How strongly is ⁴⁰Ca–²⁰Ne bound?

Let ρ = r/(5.6 Å) > 0 be the scaled separation in ⁴⁰Ca–²⁰Ne, and u = 1/ρ. At rotational quantum number J, in cm⁻¹,

H = −B d²/dρ² + BJ(J + 1)u² + V, B = 0.04033, V = −7.9u⁶ − 25u⁸ + 22.5u¹⁰.

B belongs to the reduced mass 13.33 daltons. V was fitted to counterpoise-corrected CCSD(T) energies in a diffuse triple-zeta basis from 4.7 to 10.6 Å (rms error 3% of the depth), so its coefficients are not the true long-range constants. The rounded numbers define H, whose continuum starts at 0.

Bound the lowest energy E at J = 0, and find the highest J at which H has a negative eigenvalue. All claims are about this model, not about experiment.

Bounds, including the tabulated min U and any figure marked "at least" or "at most", are rounded outwards (lower ones down, upper ones up). The percentages below come from the printed numbers.

V is lowest at u = 1.0408 (r = 5.380 Å), so E ≥ −10.906. The harmonic quantum there is 8.319. For any W(u), H = B(−d/dρ + W)(d/dρ + W) + U at J = 0, with U = V − 0.04033(W² + u² dW/du), so E ≥ min U. The wall 22.5u¹⁰ keeps U bounded below only if W has degree at most 5, with a top coefficient of at most 23.7 in size. With a constant and one power, the bounds and their slack (the distance to the best upper bound below, −7.183592) are:

W | min U | slack/zero-point energy (3.72)
15.9 − 16u | −10.3 | 84%
15 − 15u² | −9.7 | 68%
14.8 − 15u³ | −9.0 | 49%
14.3 − 14u⁴ | −8.4 | 33%
13.8 − 13.7u⁵ | −7.75 | 15%

The best of these has U ≈ −7.6804 + 15.2496u⁵ − 5.1374u⁶ − 25.0000u⁸ + 14.9305u¹⁰, with minima −7.680 at u = 0 and −7.743 at u = 1.04. Each row below adds the power for which the search found the highest bound (the time is for its last solution alone):

added | W | min U | slack | time
u³ | 11.6697 + 10.8695u³ − 22.4596u⁵ | −7.1893 | 0.15% | 500 ms
u² | 12.9668 − 6.1785u² + 16.9118u³ − 23.6198u⁵ | −7.1864 | 0.075% | 800 ms
u⁴ | 13.348 − 8.6663u² + 20.488u³ − 1.5854u⁴ − 23.5051u⁵ | −7.1856 | 0.054% | 100 ms
u | 9.35562 + 26.736318u − 71.189256u² + 87.801153u³ − 35.6029u⁴ − 17.021557u⁵ | −7.183610 | 0.00048% | 200 ms

From above, ρ^89 exp(−87.9ρ) has ⟨uⁿ⟩ = 175.8ⁿ(178 − n)!/178!. Its kinetic energy is 1.760 and ⟨V⟩ = −7.984 − 26.548 + 25.702, so E ≤ −7.06. With the same exponential, Ritz's method gives −7.1770 with ρ^88 to ρ^91, −7.183509 with ρ^86 to ρ^95 and −7.183592 with ρ^79 to ρ^108. The dissociation energy of ⁴⁰Ca–²⁰Ne thus lies in [7.183592, 7.183610] cm⁻¹, at least 65.8% of the well's depth. The harmonic level, min V plus half the quantum or −6.7465, is too high by at least 0.43.

Rotation unbinds the pair once 0.04033J(J + 1) + U/u² ≥ 0 everywhere. With W = 0, V/u² ≥ −10.404, which rules out J ≥ 16. With W = 13.56u − 16u⁵,

U/u² ≈ −7.9625 + 12.8264u⁴ − 25.0000u⁶ + 12.1755u⁸ ≥ −7.9696,

and 0.04033·14·15 = 8.4693 rules out J ≥ 14. At J = 13, 60 powers of ρ give an energy of at most −0.267. So the last bound rotational level of ⁴⁰Ca–²⁰Ne has J = 13.

Gaps and ratios use the printed bounds unless stated. Intermediate decimals and uncertified values are each rounded from full precision, but the harmonic level uses the printed min V and quantum. The final lower bound is that of the W with 6 adjustable terms.